Raising a lower bound with dressed operators: 6 electrons in 8 orbitals of TiH₄ with its Ti–H5 bond stretched to 3.30 Å

TiH₄, tetrahedral at the metal, with its Ti–H5 bond stretched from 1.73 to 3.30 Å. Bond lengths in Å: Ti–H2, Ti–H3 1.73. We keep 6 electrons in 8 localized RHF/def2-SVP orbitals, and freeze the other 20. Filled in the mean field: 1 = σ(Ti–H2), 2 = σ(Ti–H3), 3 = σ(Ti–H5). Empty: 4 = σ*(Ti–H5), 5 = d(Ti), 6 = d′(Ti), 7 = σ*(Ti–H2), 8 = σ*(Ti–H3).

Let a_p and b_p remove an up and a down electron from orbital p, and E_pq = a_p†a_q + b_p†b_q. Then H = Σ h_pq E_pq + ½ Σ (pq|rs) (E_pq E_rs − δ_qr E_ps) is defined by these rounded integrals, with h_pq = h_qp and (pq|rs) = (qp|rs) = (rs|pq). Any others are set to zero. That can drop small repulsion integrals. With that and the rounding, this H is only a model of the active space. Energies are in millihartree.
h11 = −1883, h22 = −1883, h33 = −1359, h44 = −1766, h55 = −1898, h66 = −1899, h77 = −1575, h88 = −1575, h12 = 16, h13 = 12, h14 = 39, h15 = 3, h16 = 1, h17 = −73, h18 = 64, h23 = 12, h24 = 38, h25 = −3, h26 = −2, h27 = 64, h28 = −73, h34 = −193, h35 = −1, h36 = 1, h37 = −10, h38 = −10, h45 = 10, h46 = −17, h47 = 33, h48 = 33, h56 = 1, h57 = −13, h58 = 3, h67 = 4, h68 = 14, h78 = 175
(11|11) = 529, (11|22) = 249, (11|33) = 173, (11|44) = 332, (11|55) = 372, (11|66) = 371, (11|77) = 404, (11|88) = 296, (22|22) = 529, (22|33) = 173, (22|44) = 332, (22|55) = 371, (22|66) = 372, (22|77) = 296, (22|88) = 404, (33|33) = 389, (33|44) = 272, (33|55) = 229, (33|66) = 229, (33|77) = 216, (33|88) = 216, (44|44) = 508, (44|55) = 523, (44|66) = 523, (44|77) = 397, (44|88) = 397, (55|55) = 635, (55|66) = 580, (55|77) = 444, (55|88) = 440, (66|66) = 635, (66|77) = 441, (66|88) = 445, (77|77) = 418, (77|88) = 344, (88|88) = 418
(17|17) = 113, (28|28) = 113, (34|34) = 82, (37|37) = 15, (38|38) = 15, (45|45) = 17, (46|46) = 17, (47|47) = 20, (48|48) = 20, (56|56) = 28, (78|78) = 25
(11|17) = −81, (11|18) = −15, (11|24) = −15, (11|27) = −22, (11|28) = 54, (11|34) = 65, (11|47) = −40, (11|48) = −15, (11|78) = −34, (22|14) = −15, (22|17) = 54, (22|18) = −22, (22|27) = −15, (22|28) = −81, (22|34) = 65, (22|47) = −15, (22|48) = −40, (22|78) = −34, (33|17) = 26, (33|28) = 26, (33|34) = −63, (33|37) = −33, (33|38) = −33, (33|47) = 25, (33|48) = 25, (44|12) = −17, (44|14) = −32, (44|17) = 87, (44|18) = −34, (44|24) = −32, (44|27) = −34, (44|28) = 87, (44|34) = 93, (44|47) = −20, (44|48) = −20, (44|78) = −59, (55|12) = −20, (55|14) = −34, (55|17) = 105, (55|18) = −38, (55|24) = −41, (55|27) = −39, (55|28) = 104, (55|34) = 125, (55|37) = 15, (55|47) = −29, (55|48) = −38, (55|78) = −75, (66|12) = −22, (66|14) = −39, (66|17) = 104, (66|18) = −43, (66|24) = −32, (66|27) = −42, (66|28) = 106, (66|34) = 125, (66|38) = 16, (66|47) = −35, (66|48) = −26, (66|78) = −79, (77|18) = −30, (77|24) = −23, (77|27) = −26, (77|28) = 67, (77|34) = 76, (77|47) = −32, (77|48) = −18, (77|78) = −49, (88|14) = −23, (88|17) = 67, (88|18) = −26, (88|27) = −30, (88|34) = 76, (88|47) = −18, (88|48) = −32, (88|78) = −49
(14|17) = −26, (17|28) = 24, (17|34) = 27, (17|78) = −24, (24|28) = −26, (28|34) = 27, (28|78) = −24, (34|37) = 25, (34|38) = 25, (34|47) = −21, (34|48) = −21, (34|78) = −28

E₀ is the lowest energy of this finite-basis H for 6 electrons with total spin 0. ⟨H⟩ is linear in the moments γ_pq = ⟨E_pq⟩ and Γ(pq|rs) = ⟨E_pq E_rs⟩ − δ_qr γ_ps, the spin-free one- and two-electron reduced density matrices (RDMs). As H is real, we can take the state to be real, with γ_pq = γ_qp and Γ(pq|rs) = Γ(rs|pq) = Γ(qp|sr). Minimizing ⟨H⟩ over all values of the moments that meet a chosen set of necessary conditions is a semidefinite program, and gives a lower bound (the variational 2-RDM method, or bootstrap).

Our operators are the excitations E_pq, the triplet excitations M_pq = √6 b_p†a_q, the singlet pairs S_pq = b_q a_p + b_p a_q, the triplet pairs T_pq = √6 a_q a_p, the hole pairs S† and T†, and c_p = √2 a_p and c†. The square roots only clear fractions. Averaging a state over all directions of its spin leaves γ and Γ unchanged, so we always do so, for trial states too. Then γ and Γ determine the averages of our operators' products. Normal ordering gives
⟨E_pq†E_rs⟩ = δ_pr γ_qs + Γ(qp|rs)
⟨M_pq†M_rs⟩ = 3δ_pr γ_qs − Γ(qp|rs) − 2Γ(qs|rp)
⟨S_pq†S_rs⟩ = Γ(pr|qs) + Γ(ps|qr)
⟨T_pq†T_rs⟩ = Γ(pr|qs) − Γ(ps|qr)
⟨c_p†c_q⟩ = γ_pq
For holes, replace γ_pq by 2δ_pq − γ_pq, and add 2δ_pq w_rs + 2δ_rs w_pq − δ_ps w_rq − δ_rq w_ps to each Γ(pq|rs), where w = δ − γ.

The N-representability conditions that we impose are:
- Sum rules, two for the number of electrons and one for the total spin: Σ γ_pp = 6, Σ_r Γ(pq|rr) = 5γ_pq and Σ_r Γ(pr|rq) = −γ_pq.
- Box bounds: 0 ≤ γ_pp ≤ 2, 0 ≤ Γ(pp|qq) ≤ 4, and any other γ is within ±1 and Γ within ±2.
- ⟨A†A⟩ ≥ 0 for each single operator A above.
- The square O†O has ⟨O†O⟩ ≥ 0 for every real combination O of the operators in a chosen basis, so that their moment matrix ⟨A†B⟩ is positive semidefinite. It has a block for each type of operator, and the constant 1 counts as type E. Complete blocks give the P (S, T), Q (S†, T†) and G (E, M) conditions.

This H is small enough to diagonalize, so we do that first. To make a trial state, we take the main kets of the exact lowest state, and optimize and round their amplitudes. This trial state, which we don't normalize, gives an upper bound. In its kets, pq creates the singlet pair a_p†b_q† + a_q†b_p†, and pp creates a_p†b_p†.
ψ = 100|11 22 33⟩ − 21|11 22 44⟩ + 14|11 22 37⟩ + 14|11 22 38⟩ − 12|11 33 88⟩ − 12|22 33 77⟩ + 11|11 22 34⟩ − 8|11 22 47⟩ − 8|11 22 48⟩ − 5|14 22 33⟩ − 4|11 24 33⟩ − 4|11 28 34⟩ + 4|11 33 48⟩ − 4|17 22 34⟩ + 4|22 33 47⟩ + 3|11 28 44⟩ + 3|17 22 44⟩ − 2|11 22 77⟩ − 2|11 22 88⟩ − 2|11 27 33⟩ − 2|11 37 88⟩ + 2|11 44 88⟩ − 2|17 28 33⟩ − 2|18 22 33⟩ − 2|22 38 77⟩ + 2|22 44 77⟩ + 2|33 77 88⟩ − |11 23 88⟩ + |11 27 34⟩ − |11 27 44⟩ − |11 34 78⟩ + |11 47 88⟩ − |13 22 77⟩ + |18 22 34⟩ − |18 22 44⟩ − |22 34 78⟩ + |22 48 77⟩
Its energy is U ≈ −6515.791, and its correlation energy, counted from the determinant of its most occupied natural orbitals, is 73. The orbitals hold 1.95, 1.96, 1.78, 0.14, 0.00, 0.00, 0.08 and 0.08 electrons, each rounded separately. By the gap we mean U minus the lower bound, and by a gain or loss a rise or fall of the lower bound. We also solve with complete blocks beforehand, and use that bound and E₀ to judge our progress and decide when to stop.

We start with these operators in the basis:
Complete blocks: S
The bound is then −12394.

The solver's cost grows with the size of the moment matrix, so here we add dressed operators: fixed combinations of up to 7 terms, each of which takes only one row. To find candidates, we take the matrix that each block would have if it were complete, as 1 − θ times its value at the minimizer plus θ times its value in ψ. We search it for small submatrices with a negative eigenvalue, and round the lowest eigenvectors of the most promising. There are three ways to use each: imposing only its own square, adding it to the basis as one operator, so that it can mix with the others in its block, and adding each of its terms separately. Each way includes the one before. At each step we try each candidate as one operator, and keep the one that gains most. Afterwards we compare the three ways for the winner and a random sample of the others. Choices are made before rounding, and ties or very near ties are broken arbitrarily. Gains, losses and computed bounds follow from the rounded gaps, so a very small gain or loss shows as zero. Moments, matrix entries, weights and other diagnostics are each rounded from unrounded values, so they can disagree in the last digits, or show as zero when small. Numbers are computed in floating point unless they are called proved. Proved bounds are rounded outwards, and the windows between them come from the printed numbers. By the minimizer we mean the optimal moments, taken near their analytic centre if they aren't unique.

The dual solution is a certificate: it writes ⟨H⟩ as the bound plus nonnegative terms, such as weighted squares. A term's slack is its value in ψ, so the slacks add up to the gap and show where the bound, or ψ, falls short. In a tight certificate, an operator's square can therefore have a large weight only if the operator nearly annihilates ψ. A certificate's split into squares isn't unique, so squares that we quote in different places can come from different splits.

Step 1. The gap is 5878. We try 25 candidates, and show 5.
Terms with most slack, taking at most one from each block: 116(2 − Γ(37|83)) has 229; 98(2 + Γ(34|55)) has 196; 98(2 + Γ(34|66)) has 196.
The off-diagonal moments that lower the minimizer's energy most, relative to ψ, are Γ(34|55) = −2 (0.00 in ψ; coefficient 250 in ⟨H⟩, counting every term with this moment), Γ(34|66) = −2 (0.00 in ψ; coefficient 250 in ⟨H⟩), Γ(28|66) = −2 (0.00 in ψ; coefficient 212 in ⟨H⟩) and Γ(17|55) = −2 (0.00 in ψ; coefficient 210 in ⟨H⟩).
The minimizer has Γ(14|55) = 2 (0.00 in ψ; coefficient −68 in ⟨H⟩) and Γ(15|57) = 2 (0.00 in ψ; coefficient 0 in ⟨H⟩). For A = T15, B = T45 and C = T57,
⟨A†A⟩ = Γ(11|55) − Γ(15|51) = 0.01
⟨A†B⟩ = Γ(14|55) − Γ(15|54) = 4.00, ⟨B†B⟩ = Γ(44|55) − Γ(45|54) = 0
⟨A†C⟩ = Γ(15|57) − Γ(17|55) = 4, ⟨B†C⟩ = Γ(45|57) − Γ(47|55) = −4, ⟨C†C⟩ = Γ(55|77) − Γ(57|75) = 0
So O = A − B − C has ⟨O†O⟩ = −24, against 0 in ψ.
θ | O | ⟨O†O⟩ | in ψ | gain from its square | as one operator | as separate terms
0 | E34 − E78 + 0.9 E55 + 0.9 E66 + 0.9 E71 + 0.8 E28 − 0.8 E74 | −60 | 2.0 | 1395 | 1395 | 2131
0 | S33† − 0.6 S34† − 0.5 S13† − 0.5 S23† + 0.2 S27† | −5.2 | 0.09 | 70 | 70 | 99
0 | S33† − 0.8 S34† | −2.5 | 0.08 | 55 | 55 | 59
0.7 | S33† − 0.7 S34† − 0.6 S23† | −4.0 | 0.08 | 39 | 39 | 70
0 | T15 − T45 − T57 | −24 | 0 | 188 | 188 | 283
We keep E34 − E78 + 0.9 E55 + 0.9 E66 + 0.9 E71 + 0.8 E28 − 0.8 E74. Since E28 puts an electron into the nearly full σ(Ti–H3), it nearly annihilates ψ, and its square averages to only 0.045 there.

Step 2. The gap is 4483. We try 23 candidates, and show 5.
The minimizer has Γ(13|37) = −2 (0.01 in ψ; coefficient 0 in ⟨H⟩), γ11 = 1.44, γ17 = −0.52, γ77 = 0.53, Γ(13|31) = −0.33 and Γ(37|73) = −0.53. For O = E37 + 0.8 E31,
⟨O†O⟩ = [γ77 + Γ(37|73)] + 0.64[γ11 + Γ(13|31)] + 1.6[γ17 + Γ(13|37)] = 0.00 + 0.71 − 4.03 = −3.32, against 0.19 in ψ.
θ | O | ⟨O†O⟩ | in ψ | gain from its square | as one operator | as separate terms
0 | E37 + 0.8 E31 | −3.3 | 0.19 | 139 | 139 | 139
0 | M18 + 0.9 M12 − 0.9 M17 − 0.8 M28 + 0.7 M33 − 0.7 M55 − 0.7 M66 | −47 | 0.4 | 591 | 591 | 801
0 | S33† − 0.9 S34† − 0.5 S13† − 0.3 S38† + 0.3 S44† | −5.6 | 0.14 | 68 | 68 | 88
0 | T26 + T67 − T68 − 0.7 T16 − 0.6 T46 | −51 | 0 | 295 | 295 | 517
0.7 | T13† − 0.9 T14† + 0.7 T37† | −20 | 0.3 | 216 | 216 | 290
We keep M18 + 0.9 M12 − 0.9 M17 − 0.8 M28 + 0.7 M33 − 0.7 M55 − 0.7 M66. Since M28 puts an electron into the nearly full σ(Ti–H3), it nearly annihilates ψ, and its square averages to only 0.087 there.

Step 3. The gap is 3892. We try 22 candidates, and show 6.
Slack in each block or other part of the certificate, leaving out any that rounds to zero: box bounds 3167, single operators 22, E 63, M 6, S 634.
Off the diagonal, the energy is lowered most by Γ(34|55) = −2 (0.00 in ψ; coefficient 250 in ⟨H⟩), Γ(34|66) = −2 (0.00 in ψ; coefficient 250 in ⟨H⟩) and Γ(28|66) = −2 (0.00 in ψ; coefficient 212 in ⟨H⟩).
The minimizer has Γ(33|33) = 0.25 (1.69 in ψ) and γ34 = −0.64 (0.09 in ψ; coefficient −386 in ⟨H⟩). For A = S33† and B = S34†,
⟨A†A⟩ = 4 − 4γ33 + 2Γ(33|33) = 0
⟨A†B⟩ = −2γ34 + 2Γ(33|34) = 1.79, ⟨B†B⟩ = 2 − γ33 − γ44 + Γ(33|44) + Γ(34|43) = 0.72
So O = A − 0.8B has ⟨O†O⟩ = −2.4, against 0.08 in ψ.
θ | O | ⟨O†O⟩ | in ψ | gain from its square | as one operator | as separate terms
0 | E34 + E82 − E84 + 0.9 E66 − 0.8 E87 + 0.5 E55 | −39 | 2.4 | 390 | 512 | 757
0.7 | E27 − 0.9 E28 + 0.8 E24 − 0.8 E55 − 0.8 E66 − 0.7 E17 | −35 | 0.1 | 192 | 213 | 563
0 | S33† − 0.8 S34† | −2.4 | 0.08 | 44 | 44 | 44
0.7 | S33† − 0.9 S34† | −2.6 | 0.07 | 44 | 44 | 44
0 | T37 + T47 − T48 + 0.9 T34 − 0.7 T14 + 0.7 T38 | −66 | 0.3 | 197 | 197 | 540
0 | T35 + T45 − T57 | −24 | 0 | 124 | 124 | 173
We keep E34 + E82 − E84 + 0.9 E66 − 0.8 E87 + 0.5 E55.

Step 4. The gap is 3380. We try 27 candidates, and show 6.
The minimizer has Γ(14|42) = −1.96 (0.00 in ψ; coefficient 0 in ⟨H⟩) and Γ(14|55) = 2 (0.00 in ψ; coefficient −68 in ⟨H⟩). For A = E14, B = E24, C = E55 and D = E66,
⟨A†A⟩ = γ44 + Γ(14|41) = 0
⟨A†B⟩ = Γ(14|42) = −1.96, ⟨B†B⟩ = γ44 + Γ(24|42) = 0.04
⟨A†C⟩ = Γ(14|55) = 2, ⟨B†C⟩ = Γ(24|55) = 2, ⟨C†C⟩ = γ55 + Γ(55|55) = 0.03
⟨A†D⟩ = Γ(14|66) = 2, ⟨B†D⟩ = Γ(24|66) = 2, ⟨C†D⟩ = Γ(55|66) = 0.03, ⟨D†D⟩ = γ66 + Γ(66|66) = 0.09
So O = A + B − 0.8C − 0.8D has ⟨O†O⟩ = −17, against less than 0.1 in ψ.
θ | O | ⟨O†O⟩ | in ψ | gain from its square | as one operator | as separate terms
0 | E14 + E24 − 0.8 E55 − 0.8 E66 | −17 | <0.1 | 226 | 226 | 435
0.7 | M14 + M24 − 0.9 M55 − 0.7 M74 | −18 | 0.2 | 65 | 65 | 125
0 | S33† − 0.8 S34† | −2.4 | 0.08 | 47 | 47 | 47
0.7 | S33† − 0.7 S23† − 0.7 S34† − 0.3 S13† | −4.6 | 0.08 | 35 | 35 | 64
0.7 | T23† − T34† + 0.9 T13† | −26 | 0.2 | 95 | 95 | 168
0 | c2† − 0.8 c3† + 0.8 c4† + 0.3 c1† + 0.2 c6† | −2.0 | 1.7 | 7 | 7 | 8
We keep E14 + E24 − 0.8 E55 − 0.8 E66.

Step 5. The gap is 3154. We try 23 candidates, and show 5.
The minimizer has Γ(23|42) = −2 (−0.10 in ψ; coefficient 0 in ⟨H⟩) and Γ(27|82) = 2 (−0.04 in ψ; coefficient 0 in ⟨H⟩). For A = M22, B = M34, C = M17 and D = M87,
⟨A†A⟩ = 3γ22 − 3Γ(22|22) = 1.68
⟨A†B⟩ = −Γ(22|34) − 2Γ(23|42) = 3.19, ⟨B†B⟩ = 3γ44 − 2Γ(33|44) − Γ(34|43) = 1.41
⟨A†C⟩ = −2Γ(12|27) − Γ(17|22) = 2.61, ⟨B†C⟩ = −2Γ(13|47) − Γ(17|43) = −2.28, ⟨C†C⟩ = 3γ77 − 2Γ(11|77) − Γ(17|71) = 1.11
⟨A†D⟩ = −Γ(22|78) − 2Γ(27|82) = −2.04, ⟨B†D⟩ = −Γ(34|78) − 2Γ(38|74) = 1.97, ⟨C†D⟩ = −Γ(17|78) − 2Γ(18|77) = 1.84, ⟨D†D⟩ = 3γ77 − 2Γ(77|88) − Γ(78|87) = 0.69
So O = A − B − 0.9C + 0.9D has ⟨O†O⟩ = −21, against 0.5 in ψ.
θ | O | ⟨O†O⟩ | in ψ | gain from its square | as one operator | as separate terms
0 | E78 − 0.9 E43 − 0.9 E71 − 0.8 E44 − 0.7 E28 − 0.7 E55 + 0.5 E22 | −34 | 3.9 | 276 | 302 | 716
0 | M22 − M34 − 0.9 M17 + 0.9 M87 | −21 | 0.5 | 135 | 136 | 193
0.7 | S33† − 0.9 S34† − 0.3 S23† + 0.2 S44† | −4.2 | 0.04 | 56 | 56 | 60
0.7 | T48 − 0.9 T47 + 0.8 T14 + 0.8 T78 − 0.7 T37 − 0.6 T17 | −49 | 0.3 | 78 | 78 | 272
0 | c4† + 0.9 c2† − 0.9 c3† + 0.4 c1† + 0.3 c6† | −1.6 | 2.6 | 3 | 3 | 4
We keep E78 − 0.9 E43 − 0.9 E71 − 0.8 E44 − 0.7 E28 − 0.7 E55 + 0.5 E22.

Step 6. The gap is 2852. We try 21 candidates, and show 5.
Slack by part: box bounds 2112, single operators 24, E 105, M 6, S 605.
Terms with most slack: the square of S12 + 0.62 S18 + 0.6 S27 − 0.27 S17 + … with weight 96 has 193; 62(2 + Γ(13|37)) has 124.
The minimizer has γ17 = −0.69 (−0.02 in ψ; coefficient −146 in ⟨H⟩) and Γ(13|37) = −2 (0.01 in ψ; coefficient 0 in ⟨H⟩). For A = T13† and B = T37†,
⟨A†A⟩ = 6 − 3γ11 − 3γ33 + Γ(11|33) − Γ(13|31) = 0
⟨A†B⟩ = 3γ17 + Γ(13|37) − Γ(17|33) = −5.52, ⟨B†B⟩ = 6 − 3γ33 − 3γ77 + Γ(33|77) − Γ(37|73) = 2.15
So O = A + 0.8B has ⟨O†O⟩ = −7.5, against 0.26 in ψ.
θ | O | ⟨O†O⟩ | in ψ | gain from its square | as one operator | as separate terms
0 | M37 − 0.9 M32 − 0.9 M38 + 0.7 M31 | −17 | 0.7 | 348 | 348 | 393
0.7 | T18 − 0.9 T28 − 0.9 T48 + 0.8 T27 − 0.6 T14 + 0.3 T12 | −48 | 0.8 | 70 | 70 | 166
0.7 | T58 + 0.9 T45 + 0.9 T57 | −19 | 0 | 47 | 47 | 78
0 | T13† + 0.8 T37† | −7.5 | 0.26 | 112 | 112 | 114
0.7 | T28† − 0.9 T18† − 0.9 T27† − 0.7 T12† + 0.5 T14† + 0.4 T48† | −45 | 1.0 | 63 | 63 | 158
We keep M37 − 0.9 M32 − 0.9 M38 + 0.7 M31.

Step 7. The gap is 2504. We try 22 candidates, and show 5.
Off the diagonal, the energy is lowered most by Γ(34|55) = −2 (0.00 in ψ; coefficient 250 in ⟨H⟩), Γ(34|66) = −2 (0.00 in ψ; coefficient 250 in ⟨H⟩) and Γ(17|55) = −2 (0.00 in ψ; coefficient 210 in ⟨H⟩).
The minimizer has Γ(55|78) = −2 (0.00 in ψ; coefficient −150 in ⟨H⟩) and Γ(57|85) = 2.00 (0.00 in ψ; coefficient 0 in ⟨H⟩). For A = T57, B = T58, C = T15 and D = T25,
⟨A†A⟩ = Γ(55|77) − Γ(57|75) = 0
⟨A†B⟩ = Γ(55|78) − Γ(57|85) = −4.00, ⟨B†B⟩ = Γ(55|88) − Γ(58|85) = 0
⟨A†C⟩ = Γ(15|57) − Γ(17|55) = 3.99, ⟨B†C⟩ = Γ(15|58) − Γ(18|55) = 4.00, ⟨C†C⟩ = Γ(11|55) − Γ(15|51) = 0.04
⟨A†D⟩ = Γ(25|57) − Γ(27|55) = −4, ⟨B†D⟩ = Γ(25|58) − Γ(28|55) = −4.00, ⟨C†D⟩ = Γ(12|55) − Γ(15|52) = 2.12, ⟨D†D⟩ = Γ(22|55) − Γ(25|52) = 0
So O = A + B − 0.9C + 0.9D has ⟨O†O⟩ = −40, against 0 in ψ.
θ | O | ⟨O†O⟩ | in ψ | gain from its square | as one operator | as separate terms
0 | E27 − 0.8 E17 + 0.7 E21 + 0.7 E47 − 0.7 E55 − 0.7 E87 − 0.6 E66 | −34 | 0.2 | 183 | 193 | 656
0 | T57 + T58 − 0.9 T15 + 0.9 T25 | −40 | 0 | 68 | 68 | 116
0.7 | T12† + T27† − T28† | −24 | 0.1 | 82 | 82 | 90
0 | T13† − 0.8 T14† + 0.8 T37† − 0.7 T23† | −28 | 0.4 | 134 | 134 | 198
0 | c1† − c3† + 0.7 c2† + 0.7 c4† − 0.4 c7† + 0.2 c6† − 0.2 c8† | −0.51 | 1.7 | 1 | 1 | 1
We keep E27 − 0.8 E17 + 0.7 E21 + 0.7 E47 − 0.7 E55 − 0.7 E87 − 0.6 E66.

Step 8. The gap is 2311. We try 20 candidates, and show 6.
The minimizer has γ12 = −0.88 (0.00 in ψ; coefficient 32 in ⟨H⟩), γ11 = 1.76 and γ22 = 1.76. For O = c1† − c2†,
⟨O†O⟩ = [2 − γ11] + [2 − γ22] + 2γ12 = 0.24 + 0.24 − 1.76 = −1.28, against 0.09 in ψ.
θ | O | ⟨O†O⟩ | in ψ | gain from its square | as one operator | as separate terms
0 | E17 + E84 − 0.9 E27 − 0.9 E55 + 0.9 E66 − 0.9 E87 | −45 | 0.2 | 96 | 159 | 535
0 | E17 − E27 + E66 + 0.9 E84 | −21 | 0.2 | 53 | 108 | 344
0 | T35 + T45 − T57 | −23 | 0 | 33 | 33 | 81
0 | T13† − 0.9 T23† − 0.8 T14† | −26 | 0.1 | 88 | 88 | 133
0 | T13† − 0.9 T14† − 0.9 T23† + 0.7 T37† | −41 | 0.3 | 128 | 128 | 222
0 | c1† − c2† | −1.3 | 0.09 | 10 | 10 | 10
We keep E17 + E84 − 0.9 E27 − 0.9 E55 + 0.9 E66 − 0.9 E87.

Step 9. The gap is 2152. We try 22 candidates, and show 4.
The minimizer has Γ(12|74) = −2 (0.00 in ψ; coefficient 0 in ⟨H⟩) and Γ(14|72) = 1.93 (0.00 in ψ; coefficient 0 in ⟨H⟩). For A = T17†, B = T24†, C = T18† and D = T28†,
⟨A†A⟩ = 6 − 3γ11 − 3γ77 + Γ(11|77) − Γ(17|71) = 0
⟨A†B⟩ = Γ(12|74) − Γ(14|72) = −3.93, ⟨B†B⟩ = 6 − 3γ22 − 3γ44 + Γ(22|44) − Γ(24|42) = 0
⟨A†C⟩ = −3γ78 + Γ(11|78) − Γ(17|81) = 4.44, ⟨B†C⟩ = Γ(12|84) − Γ(14|82) = 3.97, ⟨C†C⟩ = 6 − 3γ11 − 3γ88 + Γ(11|88) − Γ(18|81) = 1.26
⟨A†D⟩ = Γ(12|78) − Γ(18|72) = 3.95, ⟨B†D⟩ = −3γ48 + Γ(22|48) − Γ(24|82) = 3.68, ⟨C†D⟩ = −3γ12 + Γ(12|88) − Γ(18|82) = −2.87, ⟨D†D⟩ = 6 − 3γ22 − 3γ88 + Γ(22|88) − Γ(28|82) = 0.11
So O = A + B − 0.9C − 0.9D has ⟨O†O⟩ = −40, against 0.2 in ψ.
θ | O | ⟨O†O⟩ | in ψ | gain from its square | as one operator | as separate terms
0 | E14 + E87 − 0.9 E24 − 0.9 E27 | −19 | 0.1 | 25 | 70 | 295
0 | T17 + T48 − 0.9 T18 | −20 | 0.1 | 12 | 12 | 38
0.7 | T38 + 0.9 T34 + 0.9 T37 | −19 | 0.1 | 118 | 118 | 122
0 | T17† + T24† − 0.9 T18† − 0.9 T28† | −40 | 0.2 | 26 | 26 | 48
We keep T38 + 0.9 T34 + 0.9 T37.

Step 10. The gap is 2034. We try 23 candidates, and show 6.
Terms with most slack: the square of S33 + 0.46 S23 − 0.33 S34 + 0.32 S13 + … with weight 48 has 180; the square of E55 − 0.94 E78 + 0.86 E43 + 0.84 E71 + … with weight 21 has 78; 32(2 + Γ(38|66)) has 64.
The minimizer has γ34 = −0.76 (0.09 in ψ; coefficient −386 in ⟨H⟩) and Γ(12|33) = 2 (0.00 in ψ; coefficient 0 in ⟨H⟩). For A = T13†, B = T14†, C = T23† and D = T37†,
⟨A†A⟩ = 6 − 3γ11 − 3γ33 + Γ(11|33) − Γ(13|31) = 0
⟨A†B⟩ = −3γ34 + Γ(11|34) − Γ(13|41) = 5.30, ⟨B†B⟩ = 6 − 3γ11 − 3γ44 + Γ(11|44) − Γ(14|41) = 1.24
⟨A†C⟩ = −3γ12 + Γ(12|33) − Γ(13|32) = 3.89, ⟨B†C⟩ = Γ(12|43) − Γ(13|42) = −3.98, ⟨C†C⟩ = 6 − 3γ22 − 3γ33 + Γ(22|33) − Γ(23|32) = 0
⟨A†D⟩ = 3γ17 + Γ(13|37) − Γ(17|33) = −4.70, ⟨B†D⟩ = Γ(13|47) − Γ(17|43) = 3.32, ⟨C†D⟩ = 3γ27 + Γ(23|37) − Γ(27|33) = 3.60, ⟨D†D⟩ = 6 − 3γ33 − 3γ77 + Γ(33|77) − Γ(37|73) = 2.25
So O = A − 0.9B − 0.9C + 0.8D has ⟨O†O⟩ = −38, against 0.4 in ψ.
θ | O | ⟨O†O⟩ | in ψ | gain from its square | as one operator | as separate terms
0 | E21 − E28 − 0.9 E41 − 0.8 E27 − 0.8 E78 − 0.7 E24 + 0.7 E87 | −40 | 1.5 | 73 | 86 | 440
0 | E21 − E28 − E78 − 0.9 E41 | −21 | 1.6 | 34 | 79 | 255
0.7 | M21 − M47 − 0.9 M27 + 0.9 M55 − 0.8 M28 + 0.8 M37 + 0.8 M87 | −46 | 0.4 | 48 | 48 | 198
0 | T48 − 0.9 T27 − 0.7 T18 + 0.7 T47 + 0.6 T14 + 0.5 T12 | −45 | 1.5 | 52 | 52 | 153
0 | T13† − 0.8 T14† + 0.7 T37† | −17 | 0.3 | 123 | 123 | 129
0 | T13† − 0.9 T14† − 0.9 T23† + 0.8 T37† | −38 | 0.4 | 126 | 126 | 193
We keep T13† − 0.9 T14† − 0.9 T23† + 0.8 T37†.

Step 11. The gap is 1908. We try 22 candidates, and show 5.
Slack by part: box bounds 1056, single operators 16, E 125, M 25, S 682, T 1, T† 3.
The minimizer has γ34 = −0.74 (0.09 in ψ; coefficient −386 in ⟨H⟩) and Γ(23|42) = −2 (−0.10 in ψ; coefficient 0 in ⟨H⟩). For A = T24†, B = T23† and C = T14†,
⟨A†A⟩ = 6 − 3γ22 − 3γ44 + Γ(22|44) − Γ(24|42) = 0
⟨A†B⟩ = −3γ34 + Γ(22|34) − Γ(23|42) = 5.30, ⟨B†B⟩ = 6 − 3γ22 − 3γ33 + Γ(22|33) − Γ(23|32) = 0
⟨A†C⟩ = −3γ12 + Γ(12|44) − Γ(14|42) = −5.10, ⟨B†C⟩ = Γ(12|43) − Γ(13|42) = 3.76, ⟨C†C⟩ = 6 − 3γ11 − 3γ44 + Γ(11|44) − Γ(14|41) = 1.57
So O = A − 0.9B + 0.8C has ⟨O†O⟩ = −22, against 0.2 in ψ.
θ | O | ⟨O†O⟩ | in ψ | gain from its square | as one operator | as separate terms
0 | E27 + E55 + 0.9 E34 + 0.8 E17 | −18 | 0.2 | 28 | 125 | 290
0 | S22† − S28† | −3.5 | 0.08 | 84 | 84 | 88
0 | T24† − 0.9 T23† + 0.8 T14† | −22 | 0.2 | 116 | 118 | 133
0 | T23† − 0.8 T34† | −7.4 | 0.14 | 62 | 74 | 92
0.7 | c2† + 0.7 c1† − 0.6 c3† + 0.1 c4† − 0.1 c7† − 0.1 c8† | −1.3 | 0.19 | 14 | 14 | 22
We keep E27 + E55 + 0.9 E34 + 0.8 E17.

Step 12. The gap is 1783. We try 23 candidates, and show 5.
Off the diagonal, the energy is lowered most by Γ(34|66) = −2 (0.00 in ψ; coefficient 250 in ⟨H⟩), Γ(28|66) = −2 (0.00 in ψ; coefficient 212 in ⟨H⟩) and Γ(28|44) = −2 (−0.04 in ψ; coefficient 174 in ⟨H⟩).
θ | O | ⟨O†O⟩ | in ψ | gain from its square | as one operator | as separate terms
0 | E28 − 0.9 E55 − 0.8 E21 + 0.8 E27 + 0.7 E47 + 0.6 E66 | −30 | 0.1 | 105 | 130 | 387
0.7 | S22† − 0.8 S28† + 0.3 S13† − 0.3 S18† + 0.2 S88† | −4.0 | 0.03 | 75 | 75 | 98
0 | T48 + 0.8 T78 + 0.7 T12 + 0.7 T17 − 0.6 T27 − 0.4 T24 | −39 | 2.7 | 33 | 33 | 121
0.7 | T48 + T78 − 0.8 T24 | −19 | 0.2 | 25 | 25 | 64
0 | T23† − T24† − 0.7 T13† + 0.7 T38† − 0.5 T14† | −42 | 0.4 | 55 | 55 | 189
We keep E28 − 0.9 E55 − 0.8 E21 + 0.8 E27 + 0.7 E47 + 0.6 E66.

Step 13. The gap is 1653. We try 22 candidates, and show 5.
θ | O | ⟨O†O⟩ | in ψ | gain from its square | as one operator | as separate terms
0 | E18 + E55 − E78 + 0.8 E14 − 0.8 E24 − 0.7 E42 | −32 | 1.0 | 24 | 59 | 313
0.7 | E14 + E18 − 0.9 E78 − 0.8 E24 + 0.8 E55 − 0.7 E66 | −30 | 0.1 | 24 | 56 | 284
0 | S22† − S28† | −3.4 | 0.08 | 67 | 67 | 72
0 | S22† − 0.8 S28† + 0.5 S12† + 0.4 S88† − 0.3 S18† | −5.5 | 0.28 | 53 | 53 | 96
0 | T24† + 0.9 T14† | −8.0 | 0.17 | 77 | 82 | 97
We keep T24† + 0.9 T14†.

With 13 dressed operators, the bound is −8087 and the gap is 1571. We stop here to keep the program small. The operators' squares alone would leave a gap of 2233, and their separate terms (38 operators) would leave 899.
For comparison, a greedy search with up to 13 plain operators, which also adds many operators at once and prunes them, picks these, with the gap after each: T12†, T13†, T17†, T18†, T23†, T27†, T28†, T34†, T37†, T38†, T47†, T48† and T78† → 2983.

Completing every block, which gives all of P, Q and G, would leave a gap of 16.92. Adding the T1 and T2 conditions as well, ⟨O†O + OO†⟩ ≥ 0 for every cubic O, would leave 4.48.

The sum-of-squares certificate for the conditions that we chose, rounded to rational numbers and verified in exact arithmetic, proves E₀ ≥ −8088. These are some of its main squares:
weight | operator | slack
187 | S17 − 0.19 S14 − 0.16 S11 + 0.1 S27 + … | 29
164 | S28 − 0.26 S24 − 0.19 S22 + 0.1 S27 + … | 31
120 | S48 + 0.3 S38 + 0.3 S24 − 0.19 S88 + … | 4
38 | E66 + 0.93 E34 − 0.7 E78 + 0.63 E71 + … | 39
23 | E43 + 0.89 E44 − 0.68 E78 + 0.62 E71 + … | 81
13 | T24† + 0.83 T14† + 0.08 T13† − 0.07 T23† + … | 2

With the trial state, we have proved −8088 ≤ E₀ ≤ −6515, a window of 1573, or 22 times ψ's correlation energy. Our earlier diagonalization gave E₀ ≈ −6520, so the lower bound is off by 1568 and the upper by 5.